A moment hierarchy for spins 3/2 on a polyhedron of 6 triangles, 6 quadrilaterals, 6 pentagons and 2 hexagons

All 24 sites have spin s = 3/2. H = Σ J Sᵢ·Sⱼ over 42 bonds:
J = 1 on the path 1–2–…–24, 1–4, 1–15, 2–23, 2–24, 3–23, 4–10, 5–13, 6–8, 6–9, 7–13, 8–11, 10–22, 12–18, 12–20, 14–17, 15–21, 16–19, 17–19, 21–24
It has 2.8×10¹⁴ states and 6 site symmetries. Enclose its ground-state energy E₀.

Bounds are rounded outwards (lower ones down, upper ones up). Gaps and percentages come from the printed bounds.

Luttinger–Tisza. As a matrix, J + diag(μ) ⪰ 0 for μ = 2.96 on {1,5,11,14,20,22}, 2.23 on {2,6,8,17,19,23}, 2.15 on {3,7,9,16,18,24} and 3.33 on {4,10,12,13,15,21}. Then H + ½Σ μSᵢ² is a sum of squares, and E₀ ≥ −½Σ μ s(s+1) = −½(6×2.96×3.75 + 6×2.23×3.75 + 6×2.15×3.75 + 6×3.33×3.75) ≥ −120.038. With s² instead, unentangled states have ⟨H⟩ ≥ −72.023.

Or split H into solvable pieces and their symmetry images, and add up the minima. S(A) sums the spins on the sites A:
  S₁·S(2,4,15) ≥ −(3/2)×(9/2 + 1) = −8.25 [6 images]
  0.5 S₃·S(2,4,23) ≥ −0.5×(3/2)×(9/2 + 1) = −4.125 [6 images]
  0.25 S(2,3,23)² ≥ 0.25×(1/2)×(3/2) = 0.1875; likewise S(2,23,24)², S(6,7,8)², S(6,8,9)², S(16,17,19)² and S(17,18,19)²
  0.5 S₄·S(3,10) ≥ −0.5×(3/2)×(3 + 1) = −3; likewise S₁₀·S(4,9), S₁₂·S(13,18), S₁₃·S(7,12), S₁₅·S(16,21) and S₂₁·S(15,24)
Pairs in several pieces get their full J: 2×0.5 = 1 on 2–3, 2–23, 2–24, 3–4, 4–10 (and pairs equivalent by symmetry). Subtract the squares' s(s+1) terms, 4.5×3.75 = 16.875. So E₀ ≥ −6×8.25 − 6×4.125 + 6×0.1875 − 6×3 − 16.875 = −108. Luttinger–Tisza's optimum would make S₁·S(2,4,15) ≈ −11.1, below its minimum.

Matrix-product states of spin 1 keeping 10, 30, 100 and 300 multiplets (68 s) certify E₀ ≤ −82.224, −84.677, −85.594 and −85.800. From below, minimize ⟨H⟩ over moments that obey ⟨O†O⟩ ≥ 0 for O in a growing span of operators, and two commutator conditions that any ground state meets. Quadratics are Sᵢ·Sⱼ, Sᵢ×Sⱼ and the symmetric traceless tensors SᵢᵃSⱼᵇ (also with i = j). Gaps are relative to the best trial energy, −85.800:
  the identity and the 24 spins, which is Luttinger–Tisza with the best μ (52 moments, <0.1 s): E₀ ≥ −119.987, gap 40%
  + quadratics on the 42 bonds (675 moments, 0.5 s): E₀ ≥ −89.344, gap 4.1%
  + ⟨[H, Sᵢ·Sⱼ×Sₖ]⟩ = 0 on connected sites, where it needs no new moments (675 moments, 0.4 s): no gain at this precision
  + ⟨[O†, [H, O]]⟩ ≥ 0 on bonds (693 moments, 1 s): no gain at this precision
So −3.7227 ≤ E₀/24 ≤ −3.5750. Entanglement gains at least −72.023 + 85.8 = 13.777, and the enclosure's width, 3.544, is 26% of that.

The quadratics gain 30.643 in reaching −89.344. That bound falls to −94.960 (18% of the gain lost) without Sᵢ·Sⱼ, falls to −117.058 (90% of the gain lost) without Sᵢ×Sⱼ and barely changes without the tensors.

Uncertified mean ⟨Sᵢ·Sⱼ⟩ in the last relaxation (trial state in brackets), for 57 of the 276 pairs:
  distance 1: −2.69 (−2.59) on 6 pairs like 1–2, −2.58 (−2.59) on 6 pairs like 1–4, −2.41 (−2.39) on 6 pairs like 1–15, −2.72 (−2.80) on 6 pairs like 2–3, 0.35 (0.67) on 3 pairs like 2–23, −1.51 (−1.36) on 6 pairs like 2–24, −2.32 (−2.33) on 6 pairs like 3–4
  distance 2: 1.94 (1.86) on 6 pairs like 1–3
  distance 3: −1.56 (−1.51) on 6 pairs like 1–6
  distance 4: 1.37 (1.30) on 6 pairs like 1–7
The pieces' gap of 26% arises as the trial state's unrounded correlations give S₁·S(2,4,15) ≈ −7.57 against −8.25, 0.5 S₃·S(2,4,23) ≈ −3.24 against −4.125, 0.25 S(2,3,23)² ≈ 1.07 against 0.1875 and 0.5 S₄·S(3,10) ≈ −1.7 against −3.

With ⟨H⟩ at most the trial energy, quadratics and commutators certify that in any ground state ⟨Sᵢ·Sⱼ⟩, averaged over the 3 pairs like 2–23, is in [−2.27, 2.25], which leaves its sign open. Likewise S(S+1) ≤ 101.5, so the total spin is at most 9.